Do 4dπ and 5gσ cross in FN¹⁵⁺?

An electron in ℝ³ has H = −½Δ − 9/r_A − 7/r_B in atomic units, with A and B fixed R apart. In ξ = (r_A+r_B)/R and η = (r_B−r_A)/R, the level 4dπ has axial angular momentum m = 1, one node in ξ and one node in η, and 5gσ has m = 0, no node in ξ and 4 nodes in η (the names are those of the united atom). Are their energies E(R) ever equal?

Bounds are rounded outwards (lower ones down, upper ones up). The column "apart by at least" and the percentage come from the printed bounds.

4dπ starts from charge 16's 4d as −8 − (12/5)R². 3pπ and 4dπ never cross, so at large R they end at −9/2 (n = 3 on A) and −49/18 (n = 3 on B), 4dπ with parabolic numbers n₁ = 1, n₂ = 0. There it is about −49/18 − 9/R + 81/(14R²).
5gσ starts from charge 16's 5g as −128/25 − 0.3724R². 1sσ, 2pσ, 3dσ, 4fσ and 5gσ never cross, so at large R they end at −81/2 (n = 1 on A), −49/2 (n = 1 on B), −81/8 (n = 2 on A), −49/8 (n = 2 on B) and −9/2 (n = 3 on A), 5gσ with parabolic numbers n₁ = 0, n₂ = 2. There it is about −9/2 − 7/R − 7/R².
These series put 4dπ lower at small R and 5gσ lower at large R.

With E = −2p²/R², 2r_Ar_B(H−E) is the sum of X = −∂(ξ²−1)∂ + m²/(ξ²−1) + p²(ξ²−1) − 16Rξ on ξ > 1 and Y = −∂(1−η²)∂ + m²/(1−η²) + p²(1−η²) − 2Rη on |η| < 1. 4dπ pairs X's second eigenvalue α with Y's second β, and 5gσ the lowest with the fifth. As α + β grows with p and vanishes at the level, a level is above a trial energy exactly when its α + β > 0 there. On Laguerre and Legendre series, X and Y are diagonal plus a sum of squares. Dropping the squares beyond a cut gives exact floors under α and β, and zeroing the coefficients beyond it gives ceilings.
At R = 1.3 and p = 2.4, 4dπ has α ≤ −10.5 and β ≤ 9.5, so α + β ≤ −1; 5gσ has α ≥ −21.4 and β ≥ 22.9, so α + β ≥ 1.5. So 4dπ < −2(2.4/1.3)² < 5gσ.
At R = 2 and p = 3.7, 4dπ has α ≥ −12 and β ≥ 14, so α + β ≥ 2; 5gσ has α ≤ −28.9 and β ≤ 27.2, so α + β ≤ −1.7. So 5gσ < −2(3.7/2)² < 4dπ.
Hence they cross between 1.3 and 2. At 2, cuts at N Laguerre and L Legendre terms give:
N | L | 5gσ | 4dπ | apart by at least | time
3 | 6 | [−9.45, −7.36] | [−6.22, −6.19] | 1.14 | 10 ms
3 | 8 | [−7.76, −7.66] | [−6.22, −6.19] | 1.44 | 10 ms

Bisecting [1.3, 2], with cuts that enclose each level to 1/30 of their difference before rounding:
R | 4dπ | 5gσ | lower | N, L (each the larger of the two levels')
1.6 | [−6.735, −6.733] | [−6.823, −6.822] | 5gσ | 4, 9
1.5 | [−6.88, −6.87] | [−6.57, −6.55] | 4dπ | 4, 8
1.55 | [−6.81, −6.80] | [−6.70, −6.69] | 4dπ | 4, 9
1.58 | [−6.7619, −6.7617] | [−6.7702, −6.7699] | 5gσ | 4, 9
1.56 | [−6.791, −6.789] | [−6.718, −6.717] | 4dπ | 4, 9
1.57 | [−6.777, −6.775] | [−6.744, −6.743] | 4dπ | 4, 9
1.575 | [−6.769, −6.768] | [−6.758, −6.756] | 4dπ | 4, 9
A crossing lies in [1.575, 1.58], a range of 0.32%. The product RE falls as R grows, by the virial theorem, so the energy there is between 1.58×(−6.7618)/1.575 ≥ −6.784 and 1.575×(−6.7687)/1.58 ≤ −6.747, using long cuts for 4dπ's floor at 1.58 and its ceiling at 1.575.

There, uncertified, 4dπ has kinetic energy 4.54, ⟨ξ⟩ = 1.75 and ⟨η⟩ = −0.30 in its eigenfunctions of X and Y, and 5gσ has 10.92, 1.40 and −0.03, so the slopes differ by 6.38/1.58 ≈ 4.0.

Since RE falls, on a stretch [x, y] the difference 4dπ − 5gσ is at least (y × 4dπ's floor at y − x × 5gσ's ceiling at x)/y:
on [2.9, 4], (2.9×7.8 − 4×4.7)/4 ≥ 0.955;
on [2.04, 2.9], (2.04×7.7 − 2.9×5.4)/2.9 ≥ 0.0165;
on [2, 2.04], (2×7.6 − 2.04×6.2)/2.04 ≥ 1.25.
That excludes a crossing from 2 to 4.